Raising a lower bound a few operators at a time: 6 electrons in 6 orbitals of indole

Indole (C₈H₇N, SMILES c1ccc2[nH]ccc2c1, with its heavy atoms numbered from the left). Bond lengths in Å: C1–C2 1.40; C2–C3 1.38; C3–C4 1.39; C3–H12 1.08. We keep 6 electrons in 6 localized RHF/6-31G orbitals, and freeze the other 56. Filled in the mean field: 1 = σ(C1–C2), 2 = σ(C3–H12), 3 = π(C2–C3–C4). Empty: 4 = π*(C1–C2–C3), 5 = σ*(C3–H12), 6 = σ*(C1–C2).

Let a_p and b_p remove an up and a down electron from orbital p, and E_pq = a_p†a_q + b_p†b_q. Then H = Σ h_pq E_pq + ½ Σ (pq|rs) (E_pq E_rs − δ_qr E_ps) is defined by these rounded integrals, with h_pq = h_qp and (pq|rs) = (qp|rs) = (rs|pq). Any others are set to zero. That can drop small repulsion integrals. With that and the rounding, this H is only a model of the active space. Energies are in millihartree.
h11 = −2603, h22 = −2533, h33 = −2135, h44 = −1834, h55 = −1636, h66 = −1433, h12 = 47, h16 = 150, h25 = −216, h26 = 7, h34 = −45, h56 = −35
(11|11) = 736, (11|22) = 219, (11|33) = 314, (11|44) = 433, (11|55) = 225, (11|66) = 671, (22|22) = 690, (22|33) = 372, (22|44) = 320, (22|55) = 648, (22|66) = 226, (33|33) = 399, (33|44) = 370, (33|55) = 371, (33|66) = 315, (44|44) = 429, (44|55) = 322, (44|66) = 440, (55|55) = 657, (55|66) = 230, (66|66) = 664
(13|13) = 10, (14|14) = 19, (15|15) = 2, (16|16) = 151, (23|23) = 20, (24|24) = 15, (25|25) = 160, (26|26) = 3, (34|34) = 82, (35|35) = 13, (36|36) = 7, (45|45) = 11, (46|46) = 28, (56|56) = 2
(11|12) = −3, (11|15) = 27, (11|25) = 36, (11|26) = 16, (11|34) = −82, (22|12) = 4, (22|15) = −15, (22|16) = −32, (22|25) = 5, (22|26) = −26, (22|34) = 90, (22|56) = −8, (33|12) = −6, (33|15) = −2, (33|16) = −47, (33|25) = 77, (33|26) = −3, (33|34) = 35, (33|56) = −7, (44|12) = −6, (44|15) = 6, (44|16) = −53, (44|25) = 65, (44|26) = 3, (44|34) = −28, (44|56) = −6, (55|12) = 3, (55|15) = −15, (55|16) = −32, (55|25) = −5, (55|26) = −23, (55|34) = 89, (55|56) = −8, (66|12) = −4, (66|15) = 23, (66|25) = 36, (66|26) = 15, (66|34) = −82
(12|16) = 6, (12|25) = −6, (12|34) = 2, (13|14) = −11, (13|36) = −7, (13|46) = 15, (14|24) = −2, (14|36) = 10, (14|46) = −14, (15|16) = 2, (15|25) = 3, (15|34) = −6, (16|25) = −7, (16|34) = 28, (16|56) = 10, (23|24) = 16, (23|35) = 14, (23|45) = 13, (24|35) = 12, (24|45) = 11, (24|46) = 2, (25|34) = 30, (25|56) = −10, (26|34) = −9, (34|56) = −2, (35|45) = 12, (36|46) = −12

E₀ is the lowest energy of this finite-basis H for 6 electrons with total spin 0. ⟨H⟩ is linear in the moments γ_pq = ⟨E_pq⟩ and Γ(pq|rs) = ⟨E_pq E_rs⟩ − δ_qr γ_ps, the spin-free one- and two-electron reduced density matrices (RDMs). As H is real, we can take the state to be real, with γ_pq = γ_qp and Γ(pq|rs) = Γ(rs|pq) = Γ(qp|sr). Minimizing ⟨H⟩ over all values of the moments that meet a chosen set of necessary conditions is a semidefinite program, and gives a lower bound (the variational 2-RDM method, or bootstrap).

Our operators are the excitations E_pq, the triplet excitations M_pq = √6 b_p†a_q, the singlet pairs S_pq = b_q a_p + b_p a_q, the triplet pairs T_pq = √6 a_q a_p, the hole pairs S† and T†, and c_p = √2 a_p and c†. The square roots only clear fractions. Averaging a state over all directions of its spin leaves γ and Γ unchanged, so we always do so, for trial states too. Then γ and Γ determine the averages of our operators' products. Normal ordering gives
⟨E_pq†E_rs⟩ = δ_pr γ_qs + Γ(qp|rs)
⟨M_pq†M_rs⟩ = 3δ_pr γ_qs − Γ(qp|rs) − 2Γ(qs|rp)
⟨S_pq†S_rs⟩ = Γ(pr|qs) + Γ(ps|qr)
For holes, add 2δ_pq w_rs + 2δ_rs w_pq − δ_ps w_rq − δ_rq w_ps to each Γ(pq|rs), where w = δ − γ.

The N-representability conditions that we impose are:
- Sum rules, two for the number of electrons and one for the total spin: Σ γ_pp = 6, Σ_r Γ(pq|rr) = 5γ_pq and Σ_r Γ(pr|rq) = −γ_pq.
- Box bounds: 0 ≤ γ_pp ≤ 2, 0 ≤ Γ(pp|qq) ≤ 4, and any other γ is within ±1 and Γ within ±2.
- ⟨A†A⟩ ≥ 0 for each single operator A above.
- The square O†O has ⟨O†O⟩ ≥ 0 for every real combination O of the operators in a chosen basis, so that their moment matrix ⟨A†B⟩ is positive semidefinite. It has a block for each type of operator, and the constant 1 counts as type E. Complete blocks give the P (S, T), Q (S†, T†) and G (E, M) conditions.

This H is small enough to diagonalize, so we do that first. To make a trial state, we take the main kets of the exact lowest state, and optimize and round their amplitudes. This trial state, which we don't normalize, gives an upper bound. In its kets, pq creates the singlet pair a_p†b_q† + a_q†b_p†, and pp creates a_p†b_p†.
ψ = 200|11 22 33⟩ − 18|11 22 44⟩ − 18|11 33 55⟩ − 13|22 33 66⟩ − 3|11 22 34⟩ + 3|11 23 45⟩ + 2|11 44 55⟩ + 2|13 22 46⟩ − 2|22 33 44⟩ − |11 25 34⟩ + |11 26 34⟩ − |11 33 44⟩ − |16 22 34⟩ + |22 44 66⟩ + |33 55 66⟩
Its energy is U ≈ −9191.752, and its correlation energy, counted from its first ket, is 35. The orbitals hold 1.99, 1.98, 1.98, 0.02, 0.02 and 0.01 electrons. By the gap we mean U minus the lower bound, and by a gain or loss a rise or fall of the lower bound. We also solve with complete blocks beforehand, and use that bound and E₀ to judge our progress and decide when to stop.

We start with the operators that come nearest to annihilating ψ, those whose ⟨A†A⟩ in ψ is under 0.7 times its average over all states with this number and spin:
Block E: all but the constant, E11, E22, E33, E41, E42, E43, E51, E52, E53, E61, E62 and E63
Block M: all but M41, M42, M43, M51, M52, M53, M61, M62 and M63
Block S: all but S11, S12, S13, S22, S23 and S33
Block S†: all but S44†, S45†, S46†, S55†, S56† and S66†
Block T: all but T12, T13 and T23
Block T†: all but T45†, T46† and T56†
Block c: c4, c5, c6
Block c†: c1†, c2†, c3†
The bound is then −10507.

At each step we look for single operators or small groups that would rule out the current minimizer, and shortlist them, mainly by cheap estimates that use ψ. We try each candidate by solving again, and keep the one that raises the bound most per operator. Those that we show or work through are picked afterwards: the winner, and a sample that favours large gains and violations. Choices are made before rounding, and ties or very near ties are broken arbitrarily. Gains, losses and computed bounds follow from the rounded gaps, so a very small gain or loss shows as zero. Moments, matrix entries, weights and other diagnostics are each rounded from unrounded values, so they can disagree in the last digits, or show as zero when small. Numbers are computed in floating point unless they are called proved. Proved bounds are rounded outwards, and the windows between them come from the printed numbers, as do percentages. By the minimizer we mean the optimal moments, taken near their analytic centre if they aren't unique.

The dual solution is a certificate: it writes ⟨H⟩ as the bound plus nonnegative terms, such as weighted squares. A term's slack is its value in ψ, so the slacks add up to the gap and show where the bound, or ψ, falls short. In a tight certificate, an operator's square can therefore have a large weight only if the operator nearly annihilates ψ. A certificate's split into squares isn't unique, so squares that we quote in different places can come from different splits.

Step 1. The gap is 1315. We try 29 candidates, and show 15.
Terms with most slack, taking at most one from each block: 160(2 + Γ(25|25)) has 291; 151(2 + Γ(16|16)) has 283.
(a) The minimizer has Γ(14|24) = 2 (0.00 in ψ; coefficient −4 in ⟨H⟩, counting every term with this moment) and Γ(24|24) = −2 (−0.01 in ψ; coefficient 15 in ⟨H⟩). For A = M14, B = M24 and C = M42,
⟨A†A⟩ = 3γ44 − 2Γ(11|44) − Γ(14|41) = 0
⟨A†B⟩ = −2Γ(12|44) − Γ(14|42) = 0, ⟨B†B⟩ = 3γ44 − 2Γ(22|44) − Γ(24|42) = 0
⟨A†C⟩ = −3Γ(14|24) = −6, ⟨B†C⟩ = −3Γ(24|24) = 6, ⟨C†C⟩ = 3γ22 − 2Γ(22|44) − Γ(24|42) = 6
So O = A − B + C has ⟨O†O⟩ = −18, against 5.8 in ψ.
Adding M42 would constrain Γ(25|34), Γ(24|35), Γ(26|34), Γ(24|24) and Γ(14|24), whose box-bound terms have slack 117 + 48 + 36 + 30 + 8 = 239. It gains 212.
(b) The minimizer has Γ(14|14) = −2 (−0.02 in ψ; coefficient 19 in ⟨H⟩), γ11 = 2, γ44 = 0, Γ(11|11) = 2 and Γ(44|44) = 0. For O = S11† + 0.6 S44†,
⟨O†O⟩ = [4 − 4γ11 + 2Γ(11|11)] + 0.36[4 − 4γ44 + 2Γ(44|44)] + 2.4Γ(14|14) = 0.00 + 1.44 − 4.80 = −3.36, against 1.4 in ψ.
Adding S44† would constrain Γ(34|34), Γ(14|14), Γ(24|24) and Γ(14|24), whose box-bound terms have slack 149 + 38 + 30 + 8 = 225. It gains 234.
(c) The minimizer has Γ(15|25) = −2 (0.00 in ψ; coefficient 6 in ⟨H⟩) and Γ(16|25) = 2 (0.00 in ψ; coefficient −14 in ⟨H⟩). For A = E15, B = E16 and C = E52,
⟨A†A⟩ = γ55 + Γ(15|51) = 0
⟨A†B⟩ = γ56 + Γ(15|61) = 0, ⟨B†B⟩ = γ66 + Γ(16|61) = 0
⟨A†C⟩ = Γ(15|25) = −2, ⟨B†C⟩ = Γ(16|25) = 2, ⟨C†C⟩ = γ22 + Γ(25|52) = 2
So O = A − B + C has ⟨O†O⟩ = −6.0, against 2.0 in ψ.
Adding E52 would constrain Γ(25|25), Γ(25|34), Γ(16|25) and Γ(15|25), whose box-bound terms have slack 291 + 117 + 28 + 12 = 448. It gains 454.
Gains from other candidates: E42 → 91; E43 → 437; E61 → 431; M41, M42 and M63 → 409; M43 → 288; M51 → 44; M52 → 389; M53 → 195; M63 → 169; S23 → 101; S44†, S55† and S66† → 883; S55† → 349.
We keep E52, which moves an electron from σ(C3–H12) to σ*(C3–H12). To see why E25 and E52 go together, note that E25|11 33 55⟩ = E52|11 22 33⟩. These kets have amplitudes −18 and 200 in ψ, so they cancel in E25 + 0.09 E52. Its square averages to 0.0013 in ψ, against 0.017 for E25 alone. The new certificate has E52 in the square of E25 + 0.38 E34 + 0.2 E52 − 0.09 E16 + …, with weight 406, and its cross terms with E52 supply all of the coefficient 160 of Γ(25|25) in ⟨H⟩.

Step 2. The gap is 861. We try 25 candidates, and show 10.
Slack in each block or other part of the certificate, leaving out any that rounds to zero: box bounds 826, E 13, M 9, S 5, S† 4, T 1, T† 3.
Terms with most slack: 151(2 + Γ(16|16)) has 283; 82(2 + Γ(34|34)) has 149; 56(2 + Γ(16|34)) has 110.
(a) The minimizer has Γ(14|24) = 2 (0.00 in ψ; coefficient −4 in ⟨H⟩) and Γ(16|34) = −2 (−0.04 in ψ; coefficient 56 in ⟨H⟩). For A = M24, B = M36 and C = M41,
⟨A†A⟩ = 3γ44 − 2Γ(22|44) − Γ(24|42) = 0.00
⟨A†B⟩ = −2Γ(23|64) − Γ(24|63) = 0.00, ⟨B†B⟩ = 3γ66 − 2Γ(33|66) − Γ(36|63) = 0.00
⟨A†C⟩ = −3Γ(14|24) = −6, ⟨B†C⟩ = −Γ(14|36) − 2Γ(16|34) = 6, ⟨C†C⟩ = 3γ11 − 2Γ(11|44) − Γ(14|41) = 5.95
So O = A − B + C has ⟨O†O⟩ = −18, against 5.7 in ψ.
Adding M41 would constrain Γ(16|34), Γ(14|36), Γ(14|14), Γ(15|34) and Γ(14|24), whose box-bound terms have slack 110 + 40 + 38 + 24 + 8 = 220. It gains 187.
(b) The minimizer has Γ(15|16) = −2 (0.00 in ψ; coefficient 4 in ⟨H⟩), Γ(16|16) = −2 (−0.13 in ψ; coefficient 151 in ⟨H⟩), γ11 = 2.00, γ55 = 0.02, γ56 = 0.00, γ66 = 0.00, Γ(15|51) = −0.02, Γ(15|61) = 0.00 and Γ(16|61) = 0.00. For O = E15 + E16 + E61,
⟨O†O⟩ = [γ55 + Γ(15|51)] + [γ66 + Γ(16|61)] + [γ11 + Γ(16|61)] + 2[γ56 + Γ(15|61)] + 2Γ(15|16) + 2Γ(16|16) = 0.00 + 0.00 + 2.00 + 0.00 − 4.00 − 4.00 = −6.00, against 1.7 in ψ.
Adding E61 would constrain Γ(16|16), Γ(16|34) and Γ(15|16), whose box-bound terms have slack 283 + 110 + 8 = 401. It gains 385.
(c) The minimizer has Γ(11|11) = 2.00 and Γ(66|66) = 0.00. For O = S66 + 0.6 S11,
⟨O†O⟩ = 2Γ(66|66) + 0.72Γ(11|11) + 2.4Γ(16|16) = 0.00 + 1.44 − 4.80 = −3.36, against 1.1 in ψ.
Adding S11 would constrain Γ(16|16), Γ(14|14), Γ(15|16) and Γ(15|15), whose box-bound terms have slack 283 + 38 + 8 + 4 = 333. It gains 329.
Gains from other candidates: E43 → 320; E62 → 43; M41, M42 and M63 → 292; M61 → 338; S33 → 188; S44† → 223; S46† → 82.
We keep E61, which moves an electron from σ(C1–C2) to σ*(C1–C2). The new certificate has E61 in the square of E16 + 0.37 E34 + 0.21 E61 + 0.13 E55 + …, with weight 353, and its cross terms with E61 supply all of the coefficient 151 of Γ(16|16) in ⟨H⟩.

In tables, O combines the new operators, and perhaps some already in the basis, so that its square has a negative average at the minimizer.

Step 3. The gap is 476. We try 28 candidates, and show 10.
Slack by part: box bounds 424, E 37, M 4, S 2, S† 7, T† 2.
Terms with most slack: 82(2 + Γ(34|34)) has 149; 24(2 + Γ(24|35)) has 48; 20(2 + Γ(14|36)) has 40.
The off-diagonal moments that lower the minimizer's energy most, relative to ψ, are Γ(22|34) = −2 (−0.05 in ψ; coefficient 180 in ⟨H⟩), Γ(34|34) = −2 (−0.18 in ψ; coefficient 82 in ⟨H⟩) and Γ(33|34) = −0.98 (−0.03 in ψ; coefficient 70 in ⟨H⟩).
The minimizer has Γ(14|24) = 2 (0.00 in ψ; coefficient −4 in ⟨H⟩) and Γ(24|24) = −2 (−0.01 in ψ; coefficient 15 in ⟨H⟩). For A = M24, B = M41, C = M42 and D = M63,
⟨A†A⟩ = 3γ44 − 2Γ(22|44) − Γ(24|42) = 0.04
⟨A†B⟩ = −3Γ(14|24) = −6, ⟨B†B⟩ = 3γ11 − 2Γ(11|44) − Γ(14|41) = 5.80
⟨A†C⟩ = −3Γ(24|24) = 6, ⟨B†C⟩ = 3γ12 − 2Γ(12|44) − Γ(14|42) = 0.00, ⟨C†C⟩ = 3γ22 − 2Γ(22|44) − Γ(24|42) = 5.73
⟨A†D⟩ = −Γ(24|36) − 2Γ(26|34) = −4, ⟨B†D⟩ = −2Γ(13|64) − Γ(14|63) = 0.01, ⟨C†D⟩ = −2Γ(23|64) − Γ(24|63) = 0.00, ⟨D†D⟩ = 3γ33 − 2Γ(33|66) − Γ(36|63) = 5.74
So O = A + 0.5B − 0.5C + 0.3D has ⟨O†O⟩ = −11, against 3.4 in ψ.
Adding M41, M42 and M63 would constrain Γ(24|35), Γ(14|36), Γ(14|14), Γ(26|34) and 5 more, whose box-bound terms have slack 48 + 40 + 38 + 36 + 78 = 240. They gain 195, and separately they gain 92, 96 and 65.
Other candidates:
add | O | ⟨O†O⟩ | in ψ | gain
E43 | E15 + E26 − E43 | −6.0 | 1.9 | 213
M41 | M14 − M24 − M41 | −18 | 5.8 | 92
M41, M42, M53 | M14 − 0.9 M24 − 0.7 M41 + 0.7 M42 + 0.4 M53 | −30 | 6.5 | 209
M42 | M14 − M24 + M42 | −18 | 5.8 | 96
M43 | M34 − 0.6 M43 | −5.1 | 1.5 | 227
S23 | S45 + 0.7 S23 | −2.2 | 0.87 | 50
S33 | S33 + S55 + S66 | −12 | 4.0 | 182
S44† | S11† + S33† + S44† | −12 | 3.2 | 219
S46† | S13† + 0.7 S46† | −2.2 | 0.90 | 43
We keep M43, which moves an electron from π(C2–C3–C4) to π*(C1–C2–C3) and flips its spin.

Step 4. The gap is 249.3. We try 27 candidates, and show 12.
Slack by part: box bounds 185, E 40, M 14, S 3, S† 5, T 1, T† 1.
(a) The minimizer has Γ(26|26) = −2 (0.00 in ψ; coefficient 3 in ⟨H⟩), γ22 = 1.91, γ66 = 0.07, Γ(22|22) = 1.82 and Γ(66|66) = 0.00. For O = S22† + 0.6 S66†,
⟨O†O⟩ = [4 − 4γ22 + 2Γ(22|22)] + 0.36[4 − 4γ66 + 2Γ(66|66)] + 2.4Γ(26|26) = 0.00 + 1.34 − 4.80 = −3.46, against 1.5 in ψ.
Adding S66† would constrain Γ(36|36) and Γ(26|26), whose box-bound terms have slack 14 + 6 = 20. It gains 34.8.
(b) The minimizer has Γ(24|24) = −2 (−0.01 in ψ; coefficient 15 in ⟨H⟩), Γ(14|14) = −2 (−0.02 in ψ; coefficient 19 in ⟨H⟩), γ11 = 1.92, γ44 = 0.07, Γ(11|11) = 1.85, Γ(12|12) = 0.00 and Γ(44|44) = 0.05. For O = S11† + S22† + S44†,
⟨O†O⟩ = [4 − 4γ11 + 2Γ(11|11)] + [4 − 4γ22 + 2Γ(22|22)] + [4 − 4γ44 + 2Γ(44|44)] + 4Γ(12|12) + 4Γ(14|14) + 4Γ(24|24) = 0.02 + 0.00 + 3.82 + 0.00 − 8.00 − 8.00 = −12.16, against 3.9 in ψ.
Adding S44† would constrain Γ(14|14), Γ(24|24) and Γ(14|24), whose box-bound terms have slack 38 + 30 + 8 = 76. It gains 76.9.
(c) The minimizer has Γ(14|24) = 2 (0.00 in ψ; coefficient −4 in ⟨H⟩), Γ(11|44) = 0.05, Γ(14|41) = −0.03, Γ(22|44) = 0.10 and Γ(24|42) = −0.06. For O = M24 + 0.6 M41,
⟨O†O⟩ = [3γ44 − 2Γ(22|44) − Γ(24|42)] + 0.36[3γ11 − 2Γ(11|44) − Γ(14|41)] − 3.6Γ(14|24) = 0.07 + 2.05 − 7.20 = −5.08, against 2.1 in ψ.
Adding M41 would constrain Γ(14|14), Γ(15|34) and Γ(14|24), whose box-bound terms have slack 38 + 24 + 8 = 70. It gains 65.7.
Gains from other candidates: E41 → 61.3; E42 → 62.0; E43 → 68.7; E53 → 44.2; M41 and M42 → 130.6; M42 → 70.1; S11, S12 and S22 → 104.0; S33 → 39.7; S55† → 47.7.
We keep S44†, which puts a singlet pair into π*(C1–C2–C3). Note that S33†|11 22 44⟩ = S44†|11 22 33⟩. These kets have amplitudes −18 and 200 in ψ, so they cancel in S33† + 0.09 S44†. Its square averages to 0.00002 in ψ, against 0.032 for S33† alone. The new certificate has S44† in the square of S33† + 0.72 S11† + 0.57 S22† + 0.19 S44† + …, with weight 34, and its cross terms with S44† supply all of the coefficient 19 of Γ(14|14) in ⟨H⟩.

Step 5. The gap is 172.4. We try 25 candidates, and show 7.
Terms with most slack: 18(2 − Γ(26|34)) has 36; 13(2 + Γ(35|35)) has 26.
Off the diagonal, the energy is lowered most by Γ(16|16) = −0.37 (−0.13 in ψ; coefficient 151 in ⟨H⟩), Γ(26|34) = 2 (0.02 in ψ; coefficient −18 in ⟨H⟩) and Γ(25|25) = −0.40 (−0.18 in ψ; coefficient 160 in ⟨H⟩).
add | O | ⟨O†O⟩ | in ψ | gain
E43 | E15 − 0.6 E43 | −1.7 | 0.71 | 67.9
E43, E51, E62 | E15 − 0.5 E43 + 0.5 E51 + 0.001 E62 | −3.1 | 1.0 | 80.4
M41 | M35 + 0.4 M41 | −1.4 | 0.95 | 20.7
M53 | M35 − 0.6 M53 | −5.1 | 2.1 | 49.6
M63 | M36 − 0.6 M63 | −5.2 | 2.1 | 48.1
S33 | S66 + 0.6 S33 | −3.4 | 1.4 | 39.8
S55† | S11† + 0.6 S55† | −3.5 | 1.4 | 47.0
We keep E43, which moves an electron from π(C2–C3–C4) to π*(C1–C2–C3). The new certificate has E43 in the square of E34 + 0.99 E16 + 0.98 E25 − 0.6 E26 + 0.27 E43 + …, with weight 55, and its cross terms with E43 supply all of the coefficient −18 of Γ(26|34) in ⟨H⟩.

Step 6. The gap is 104.5. We try 26 candidates, and show 9.
(a) The minimizer has Γ(15|15) = −2 (0.00 in ψ; coefficient 2 in ⟨H⟩), γ11 = 1.93, γ55 = 0.08, Γ(11|11) = 1.86 and Γ(55|55) = 0.01. For O = S11† + 0.6 S55†,
⟨O†O⟩ = [4 − 4γ11 + 2Γ(11|11)] + 0.36[4 − 4γ55 + 2Γ(55|55)] + 2.4Γ(15|15) = 0.00 + 1.33 − 4.80 = −3.47, against 1.4 in ψ.
Adding S55† would constrain Γ(35|35) and Γ(15|15), whose box-bound terms have slack 26 + 4 = 30. It gains 47.2.
(b) The minimizer has Γ(26|26) = −2 (0.00 in ψ; coefficient 3 in ⟨H⟩), γ22 = 1.92, γ66 = 0.07, Γ(22|66) = 0.11 and Γ(26|62) = −0.02. For O = M26 − 0.6 M62,
⟨O†O⟩ = [3γ66 − 2Γ(22|66) − Γ(26|62)] + 0.36[3γ22 − 2Γ(22|66) − Γ(26|62)] + 3.6Γ(26|26) = 0.01 + 2.00 − 7.20 = −5.19, against 2.1 in ψ.
Adding M62 would constrain Γ(26|26), whose box-bound term has slack 6. It gains 6.2.
Gains from other candidates: E42 → 2.6; E53 → 28.5; M52 → 7.7; M53 → 25.9; M63 → 15.5; S33 → 39.2; S66† → 34.8.
We keep S55†, which puts a singlet pair into σ*(C3–H12). Note that S22†|11 33 55⟩ = S55†|11 22 33⟩. These kets have amplitudes −18 and 200 in ψ, so they cancel in S22† + 0.09 S55†. Its square averages to 0.00016 in ψ, against 0.032 for S22† alone. The new certificate has S55† in the square of S22† + 0.16 S55† + 0.11 S33† + 0.06 S12† + …, with weight 185, and its cross terms with S55† supply all of the coefficient 13 of Γ(35|35) in ⟨H⟩.

Step 7. The gap is 57.3. We try 25 candidates, and show 6.
Slack by part: box bounds 20, E 18, M 9, S 2, S† 6, T† 2.
Terms with most slack: 7.0(2 + Γ(36|36)) has 14; the square of E16 + 0.17 E61 + 0.09 E34 − 0.07 E25 + … with weight 455 has 9.
Off the diagonal, the energy is lowered most by Γ(16|16) = −0.32 (−0.13 in ψ; coefficient 151 in ⟨H⟩), Γ(25|25) = −0.29 (−0.18 in ψ; coefficient 160 in ⟨H⟩), Γ(36|36) = −2 (0.00 in ψ; coefficient 7 in ⟨H⟩) and γ25 = 0.024 (0.001 in ψ; coefficient −432 in ⟨H⟩).
add | O | ⟨O†O⟩ | in ψ | gain
M52 | M25 + M34 − 0.3 M52 − 0.2 M43 | −0.41 | 0.28 | 5.5
M63 | M36 − 0.6 M63 | −5.1 | 2.1 | 13.9
S11 | S66 + 0.2 S11 | −0.10 | 0.073 | 7.4
S33 | S66 + 0.6 S33 | −3.4 | 1.4 | 14.1
S45† | S23† + 0.2 S45† | −0.093 | 0.054 | 6.1
S66† | S33† + 0.6 S66† | −3.4 | 1.5 | 28.1
We keep S66†, which puts a singlet pair into σ*(C1–C2). Note that S11†|22 33 66⟩ = S66†|11 22 33⟩. These kets have amplitudes −13 and 200 in ψ, so they cancel in S11† + 0.065 S66†. Its square averages to 0.00043 in ψ, against 0.017 for S11† alone. The new certificate has S66† in the square of S11† + 0.13 S66† + 0.09 S33† − 0.08 S25† + …, with weight 163, and its cross terms with S66† supply all of the coefficient 7 of Γ(36|36) in ⟨H⟩.

If a square averages to −v at the minimizer, forcing it up to zero should raise the bound by about kv²/2, where k is its stiffness. A new operator often gains more than that, since it allows other squares too. One extra solve gives the stiffness of every square: 1/k = gᵀ(∇²Φ)⁻¹g, where g is the gradient of that average with respect to the independent moments, and Φ = −μ Σ log det is the interior-point solver's barrier, summed over the blocks and scalar inequalities, at the central path's point with μ = gap/200. These estimates can be a poor guide, so we leave them out at steps where box bounds account for much of the gap.

Step 8. The gap is 29.15. We try 28 candidates, and show 10.
Terms with most slack: the square of M34 + 0.88 M25 + 0.69 M16 + 0.65 M22 + … with weight 26 has 6; the square of E34 + 0.72 E55 − 0.48 E66 − 0.43 E44 + … with weight 109 has 3.5.
(a) The minimizer has Γ(25|25) = −0.28 (−0.18 in ψ; coefficient 160 in ⟨H⟩), Γ(55|55) = 0.002 (0.016 in ψ) and Γ(22|22) = 1.95. For O = S55 + 0.1 S22,
⟨O†O⟩ = 2Γ(55|55) + 0.02Γ(22|22) + 0.4Γ(25|25) = 0.004 + 0.039 − 0.112 = −0.069, against 0.0005 in ψ.
Adding S22 would give the enlarged matrix the lowest eigenvalue −0.080, whose eigenvector's square has stiffness 1200, which suggests a gain of 3.8. It gains 5.14.
(b) The minimizer has Γ(11|55) = 0.09 (0.03 in ψ) and Γ(55|66) = 0.029 (0.000 in ψ). For A = E55, B = E66, C = E11 and D = E22,
⟨A†A⟩ = γ55 + Γ(55|55) = 0.049
⟨A†B⟩ = Γ(55|66) = 0.029, ⟨B†B⟩ = γ66 + Γ(66|66) = 0.03
⟨A†C⟩ = Γ(11|55) = 0.090, ⟨B†C⟩ = Γ(11|66) = 0.000, ⟨C†C⟩ = γ11 + Γ(11|11) = 3.93
⟨A†D⟩ = Γ(22|55) = 0.000, ⟨B†D⟩ = Γ(22|66) = 0.058, ⟨C†D⟩ = Γ(11|22) = 3.854, ⟨D†D⟩ = γ22 + Γ(22|22) = 3.90
So O = A − 0.9B − 0.7C + 0.7D has ⟨O†O⟩ = −0.12, against 0.004 in ψ.
Adding E11 and E22 would give eigenvalue −0.065 and stiffness 3400, so we expect 7.2. They gain 15.49, and separately they gain 0.30 and 0.40.
(c) The minimizer has Γ(16|16) = −0.24 (−0.13 in ψ; coefficient 151 in ⟨H⟩), Γ(66|66) = 0.000 (0.008 in ψ) and Γ(11|11) = 1.96. For O = S66 + 0.1 S11,
⟨O†O⟩ = 2Γ(66|66) + 0.02Γ(11|11) + 0.4Γ(16|16) = 0.000 + 0.039 − 0.096 = −0.057, against 0.0050 in ψ.
Adding S11 would give eigenvalue −0.061 and stiffness 2500, so we expect 4.7. It gains 5.55.
Gains from other candidates: M52 → 5.48; M61 → 3.60; S45† → 5.67; S46† → 3.02; T45† → 0.39; T45† and T46† → 0.84; T46† → 0.35.
We keep E11 and E22. The sum E11 + E66 counts the electrons in σ(C1–C2) and σ*(C1–C2) together, and that number fluctuates much less than its parts: its variance is 0.00049 in ψ, against 0.018 for E11 alone. The new certificate has E11 in the square of E55 − 0.94 E66 + 0.92 E22 − 0.91 E11 − 0.17 E15 + …, with weight 139, and its cross terms with E11 supply 42 of the coefficient 54 of Γ(11|15) in ⟨H⟩.

Step 9. The gap is 13.66. We try 28 candidates, and show 9.
Terms with most slack: the square of M34 + 0.93 M25 + 0.78 M16 + 0.35 M22 + … with weight 30 has 4.2; the square of E16 − 0.83 E26 − 0.53 E15 + 0.51 E55 + … with weight 86 has 1.2.
(a) The minimizer has Γ(24|35) = −0.21 (−0.02 in ψ; coefficient 24 in ⟨H⟩). For A = M25, B = M34, C = M43 and D = M52,
⟨A†A⟩ = 3γ55 − 2Γ(22|55) − Γ(25|52) = 0.06
⟨A†B⟩ = −2Γ(23|45) − Γ(25|43) = 0.035, ⟨B†B⟩ = 3γ44 − 2Γ(33|44) − Γ(34|43) = 0.06
⟨A†C⟩ = −2Γ(24|35) − Γ(25|34) = 0.48, ⟨B†C⟩ = −3Γ(34|34) = 0.55, ⟨C†C⟩ = 3γ33 − 2Γ(33|44) − Γ(34|43) = 5.93
⟨A†D⟩ = −3Γ(25|25) = 0.64, ⟨B†D⟩ = −2Γ(24|35) − Γ(25|34) = 0.48, ⟨C†D⟩ = −2Γ(23|45) − Γ(25|43) = 0.03, ⟨D†D⟩ = 3γ22 − 2Γ(22|55) − Γ(25|52) = 5.92
So O = A + 0.9B − 0.2C − 0.2D has ⟨O†O⟩ = −0.17, against 0.12 in ψ.
Adding M52 would give eigenvalue −0.10 and stiffness 43, so we expect 0.22. It gains 3.51.
(b) The minimizer has Γ(16|16) = −0.169 (−0.13 in ψ; coefficient 151 in ⟨H⟩), Γ(66|66) = 0.004 (0.008 in ψ) and Γ(11|11) = 1.98. For O = S66 + 0.1 S11,
⟨O†O⟩ = 2Γ(66|66) + 0.02Γ(11|11) + 0.4Γ(16|16) = 0.008 + 0.040 − 0.068 = −0.020, against 0.0050 in ψ.
Adding S11 would give eigenvalue −0.028 and stiffness 2300, so we expect 0.90. It gains 1.32.
Gains from other candidates: E42 → 1.44; M61 → 1.94; M62 → 0.23; S13 → 0.03; S45† → 2.46; T45† → 0.10; T46† → 0.10.
We keep M52, which moves an electron from σ(C3–H12) to σ*(C3–H12) and flips its spin. Note that M25|11 33 55⟩ = −M52|11 22 33⟩. These kets have amplitudes −18 and 200 in ψ, so they cancel in M25 − 0.09 M52. Its square averages to 0.0014 in ψ, against 0.050 for M25 alone. The new certificate has M52 in the square of M25 + 0.16 M55 + 0.15 M15 − 0.1 M52 + …, with weight 157, and its cross terms with M52 supply 92 of the coefficient 160 of Γ(25|25) in ⟨H⟩.

Step 10. The gap is 10.15. We try 26 candidates, and show 11.
Terms with most slack: the square of M16 + 0.96 M34 + 0.39 M25 + 0.29 M33 + … with weight 30 has 1.9; the square of E25 − 0.54 E26 − 0.39 E15 + 0.36 E22 + … with weight 142 has 1.1; the square of S11† + 0.33 S22† + 0.29 S33† − 0.12 S25† + … with weight 146 has 0.6.
(a) The minimizer has Γ(14|36) = −0.19 (−0.01 in ψ; coefficient 20 in ⟨H⟩). For A = M16, B = M34, C = M61 and D = M43,
⟨A†A⟩ = 3γ66 − 2Γ(11|66) − Γ(16|61) = 0.041
⟨A†B⟩ = −2Γ(13|46) − Γ(16|43) = 0.032, ⟨B†B⟩ = 3γ44 − 2Γ(33|44) − Γ(34|43) = 0.06
⟨A†C⟩ = −3Γ(16|16) = 0.52, ⟨B†C⟩ = −2Γ(14|36) − Γ(16|34) = 0.43, ⟨C†C⟩ = 3γ11 − 2Γ(11|66) − Γ(16|61) = 5.95
⟨A†D⟩ = −2Γ(14|36) − Γ(16|34) = 0.43, ⟨B†D⟩ = −3Γ(34|34) = 0.55, ⟨C†D⟩ = −2Γ(13|46) − Γ(16|43) = 0.03, ⟨D†D⟩ = 3γ33 − 2Γ(33|44) − Γ(34|43) = 5.93
So O = A + 0.8B − 0.15C − 0.1D has ⟨O†O⟩ = −0.11, against 0.039 in ψ.
Adding M61 would give eigenvalue −0.077 and stiffness 1200, so we expect 3.6. It gains 2.90.
(b) The minimizer has Γ(16|16) = −0.174 (−0.13 in ψ; coefficient 151 in ⟨H⟩), Γ(11|11) = 1.98 and Γ(66|66) = 0.007. For O = S66 + 0.1 S11,
⟨O†O⟩ = 2Γ(66|66) + 0.02Γ(11|11) + 0.4Γ(16|16) = 0.0140 + 0.0396 − 0.0696 = −0.0160, against 0.0050 in ψ.
Adding S11 would give eigenvalue −0.024 and stiffness 2600, so we expect 0.75. It gains 1.23.
(c) The minimizer has Γ(14|36) = −0.19 (−0.01 in ψ; coefficient 20 in ⟨H⟩), γ11 = 1.98, γ66 = 0.015, Γ(14|41) = −0.02 and Γ(36|63) = −0.014. For O = E36 + 0.1 E41,
⟨O†O⟩ = [γ66 + Γ(36|63)] + 0.01[γ11 + Γ(14|41)] + 0.2Γ(14|36) = 0.0010 + 0.0196 − 0.0380 = −0.0174, against 0.018 in ψ.
Adding E41 would give eigenvalue −0.021 and stiffness 3600, so we expect 0.79. It gains 1.27.
Gains from other candidates: E33 → 0.86; E51 → 0.49; M51 → 0.23; S22 and S33 → 1.56; S33 → 1.08; S45† → 0.25; S46† → 1.94; T23 → 0.09.
We keep M61, which moves an electron from σ(C1–C2) to σ*(C1–C2) and flips its spin.

Step 11. The gap is 7.25. We try 29 candidates, and show 8.
Slack by part: E 3.4, M 1.2, S 1.1, S† 1.1, T 0.2, T† 0.3.
Terms with most slack: the square of E16 + 0.72 E25 − 0.66 E26 + 0.46 E22 + … with weight 98 has 1.2; the square of S44 − 0.81 S34 + 0.71 S66 − 0.51 S16 + … with weight 13 has 0.6.
Off the diagonal, the energy is lowered most by Γ(16|16) = −0.149 (−0.129 in ψ; coefficient 151 in ⟨H⟩), Γ(11|26) = −0.06 (0.00 in ψ; coefficient 32 in ⟨H⟩), Γ(26|34) = 0.10 (0.02 in ψ; coefficient −18 in ⟨H⟩) and Γ(34|34) = −0.195 (−0.178 in ψ; coefficient 82 in ⟨H⟩).
add | lowest eigenvector of the enlarged matrix | eigenvalue −v | eigenvector's square in ψ | k | kv²/2 | gain
E33 | 0.6 E44 + 0.5 E33 − 0.3 E55 − 0.3 E66 + … | −0.013 | 0.0015 | 4600 | 0.39 | 0.57
M41, M42 | 0.6 M36 − 0.4 M35 − 0.4 M24 + 0.4 M14 + … | −0.023 | 0.018 | 1000 | 0.26 | 0.37
M41, M42, M63 | 0.6 M36 − 0.5 M24 + 0.5 M14 − 0.4 M35 + … | −0.030 | 0.022 | 2.9 | <0.01 | 0.44
M53 | 0.6 M35 + 0.6 M24 − 0.4 M14 − 0.05 M53 + … | −0.0076 | 0.012 | 5.3 | <0.01 | 0.05
S22 | 0.8 S55 + 0.6 S44 + 0.2 S66 + 0.09 S22 + … | −0.022 | 0.013 | 1400 | 0.34 | 0.52
S33 | 0.9 S44 + 0.4 S55 + 0.3 S66 + 0.1 S33 + … | −0.040 | 0.011 | 1100 | 0.88 | 0.97
S45† | 0.9 S23† − 0.3 S13† + 0.06 S45† − 0.05 S36† + … | −0.0054 | 0.0022 | 8100 | 0.12 | 0.20
T56† | 0.8 T16† + 0.5 T25† − 0.05 T26† + 0.017 T56† + … | −0.0014 | 0.0031 | 11000 | 0.01 | 0.03
We keep S33, which takes a singlet pair from π(C2–C3–C4). The new certificate has S33 in the square of S44 + 0.3 S55 + 0.27 S66 + 0.1 S33 + …, with weight 35, and its cross terms with S33 supply 14 of the coefficient 82 of Γ(34|34) in ⟨H⟩.

Steps 12 to 14, showing only what we keep:
step | gap | add | O | ⟨O†O⟩ | in ψ | gain
12 | 6.28 | E51, E62 | E34 − 0.4 E16 + 0.1 E43 − 0.06 E62 − 0.05 E51 | −0.0066 | 0.013 | 1.44
13 | 4.84 | S22 | S44 + S55 + 0.1 S22 + 0.1 S33 | −0.038 | 0.0010 | 0.51
14 | 4.33 | S11 | S44 + S66 + 0.1 S11 + 0.1 S33 | −0.021 | 0.0032 | 0.29

With 16 operators added, the bound is −9195.79 and the gap is 4.04. We stop here, because little is left to gain in this way.

To judge what completing one block would gain, we can add up kv²/2 over the negative eigenvectors that it would have at the last minimizer:
block | lowest eigenvalue | Σ kv²/2 | gain
E | −0.0046 | 0.21 | 0.45
M | −0.012 | 0.15 | 0.27
S | −0.0052 | 0.06 | 0.13
S† | −0.0040 | 0.05 | 0.09
T | −0.0027 | 0.01 | 0.04
T† | −0.0030 | 0.02 | 0.03
Completing every block, which gives all of P, Q and G, would leave a gap of 3.38. Adding the T1 and T2 conditions as well, ⟨O†O + OO†⟩ ≥ 0 for every cubic O, would leave 0.484.

To see which of the first 13 choices still matter, we take each out of the final basis in turn:
operators | gain when added | loss if removed now
E52 | 454 | 6.73
E61 | 385 | 4.58
M43 | 227 | 8.05
S44† | 76.9 | 9.51
E43 | 67.9 | 14.32
S55† | 47.2 | 0.45
S66† | 28.1 | 0.54
E11, E22 | 15.49 | 7.64
M52 | 3.51 | 4.27
M61 | 2.90 | 2.43
S33 | 0.97 | 0.66
E51, E62 | 1.44 | 1.46
S22 | 0.51 | 0.52

A cheaper search takes the candidate with the highest score per operator at each step, without trying the others. Let −v be the lowest eigenvalue that the candidate's block would have at the minimizer, and s the average in ψ of that eigenvector's square. To offset the factors √6, we divide the violations in blocks M, T and T† by 3 before comparing them. From the same start, each score picks up to 14 operators, and stops sooner if it finds no candidate that fits. These are its picks, and the gap after each:
By the violation v: S11 → 972; S22 → 645; S33 → 456; S12 → 434; S23 → 343; S13 → 264.2; E43 → 71.5; E52 → 37.7; S66† → 25.67; S55† → 21.19; E61 → 16.82; S44† → 16.11; E11 and E22 → 8.47.
By the relative violation v/(v + s): S12 → 1287; E43 → 851; S11 → 522; S22 → 209.2; E53 → 138.0; S55† → 122.8; E63 → 72.7; S66† → 66.7; S44† → 63.7; S33 → 62.9; E52 → 26.29; E61 → 19.26; S45† → 17.07; S13 → 14.41.
By their product v²/(v + s): S55† → 966; S44† → 735; S66† → 432; S23 → 343; S13 → 266.5; S56† → 258.4; E43 → 65.4; E52 → 31.9; S22 → 27.63; S33 → 25.20; S11 → 20.42; E61 → 16.03; E11 and E22 → 8.68.
The search above left 4.84 after 14 operators.

The sum-of-squares certificate for the conditions that we chose, rounded to rational numbers and verified in exact arithmetic, proves E₀ ≥ −9195.80. These are some of its main squares:
weight | operator | slack
442 | E16 − 0.08 E26 + 0.08 E34 + 0.07 E61 + … | 0.25
370 | E25 + 0.12 E34 + 0.09 E52 + 0.08 E22 + … | 0.18
176 | E34 + 0.42 E55 + 0.4 E22 − 0.38 E11 + … | 0.60
141 | M16 − 0.1 M66 − 0.07 M61 + 0.06 M26 + … | 0.19
132 | M25 + 0.24 M55 + 0.16 M22 + 0.11 M34 + … | 0.13
128 | E22 − E11 − 0.98 E66 + 0.98 E55 + … | 0.36
Since E16 takes an electron from the nearly empty σ*(C1–C2), it nearly annihilates ψ, and its square averages to only 0.0091 there.

With the trial state, we have proved −9195.80 ≤ E₀ ≤ −9191.75, a window of 4.05, or 12% of ψ's correlation energy. Our earlier diagonalization gave E₀ ≈ −9192.22, so the lower bound is off by 3.58 and the upper by 0.47.